Ground-state energy of a 4:1 mixture of point ions with Z = 1 and 13 in 2 dimensions

Classical point ions of the species P and Q, with charges Z = 1 and 13, fill a plane in the proportions 4:1. The pair energy is Z_i Z_j/r. A rigid background of charge density −1 neutralizes them, so a formula unit takes the area 17. Bound E₀, the infimum of the energy per formula unit P₄Q over all periodic arrangements, with any cell.

Bounds are rounded outwards (lower ones down, upper ones up). Gaps and other differences come from the printed bounds.

Write 1/r = ∫ exp(−τr²) dτ/√(πτ). Each Gaussian is nonnegative and so is its transform, so it contributes at least the larger of 0 and ½[17π/τ − 173], from the mean density and ΣZ² = 173, before the background removes the first term. They cross at τ = (17/173)π. Integrating gives Onsager's smearing bound, E₀ ≥ −2 × 173 × √(17/173) ≥ −108.47.

Neutral crystals can coexist as thick slabs, and their energies add. The table gives Ewald energies per particle. It has the pure crystals and the best compounds tried (overall or for this composition), whose free parameters are tuned within a range.
formula | structure type | if unmixed | change | value, at most
P | triangular | – | – | −1.96051
Q | triangular | – | – | −91.89362
PQ | checkerboard | −46.92707 | −0.18 | −47.10807
P₂Q | centred honeycomb | −31.93821 | −0.25 | −32.18866
P₂Q | double rows (b/a = 2) | −31.93821 | −0.25 | −32.18583
P₃Q | centred kagome | −24.44379 | −0.063 | −24.50644
P₄Q | squares in squares | −19.94713 | −0.25 | −20.19258
P₆Q | triangles in triangles | −14.80810 | −0.25 | −15.06208
The lowest combination with the right composition is (1/2) P₂Q + (1/2) P₆Q, with E ≤ −101.000. Here P₂Q is p6mm with a = 4.162, Q at (0, 0), P at (1/3, 2/3). Here P₆Q is p6mm with a = 4.684, Q at (0, 0), P at (0.422, 0.844).

More generally, replace each pair energy by a smooth h_ij(r) that is no larger. If the matrix of Fourier transforms ĥ_ij(k) is positive semidefinite, the sum of h over all pairs and self-pairs is a sum of squares over k, so keeping k = 0 alone gives E₀ ≥ [Σ n_i n_j ∫(h_ij − v_ij)/17 − Σ n_i h_ii(0)]/2, where n = 4, 1 and v_ij is the true pair energy. A semidefinite program takes h_ij as a Gaussian-smoothed pair energy plus a polynomial in r² times a Gaussian, and interval arithmetic verifies it. Its dual is the relaxed optimum, a set of neighbour shells (uncertified, and counted only above 0.02 neighbours) that no crystal need have. The table has the nearest shell of each kind of pair. Gaps are relative to the size of the upper bound.
method | P around P | Q around P | Q around Q | lower bound | gap | seconds (per Gaussian width)
Gaussians | – | – | – | −108.47 | 7.4% | –
degree 3 | 2.5 at 1.21 | 3.12 at 2.64 | – | −101.268 | 0.27% | 0.5
degree 7 | 1.92 at 1.26 | 2.72 at 2.48 | 3.12 at 4.13 | −101.138 | 0.14% | 1.1
degree 15 | 2.05 at 1.30 | 2.55 at 2.45 | 1.45 at 4.02 | −101.111 | 0.11% | 1.9
degree 25 | 2.06 at 1.31 | 2.54 at 2.45 | 1.36 at 4.01 | −101.109 | 0.11% | 3.5
So −101.109 ≤ E₀ ≤ −101.000. For comparison, P₂Q has 3 P around P at 2.40, 3 Q around P at 2.40 and 6 Q around Q at 4.16; P₆Q has 2 P around P at 1.25, 2 Q around P at 2.43 and 6 Q around Q at 4.68.

Do the species mix? For one species with Z = 1 at density 1, the same method proves an energy ε of at least −1.9605158 per particle. By scaling, a fully separated state, whatever its crystals, has E ≥ Σ n Z^(3/2) ε ≥ −99.736, and the pure crystals above give E ≤ −99.735. The combination above is lower, so mixing saves between 1.264 and 1.374 per formula unit.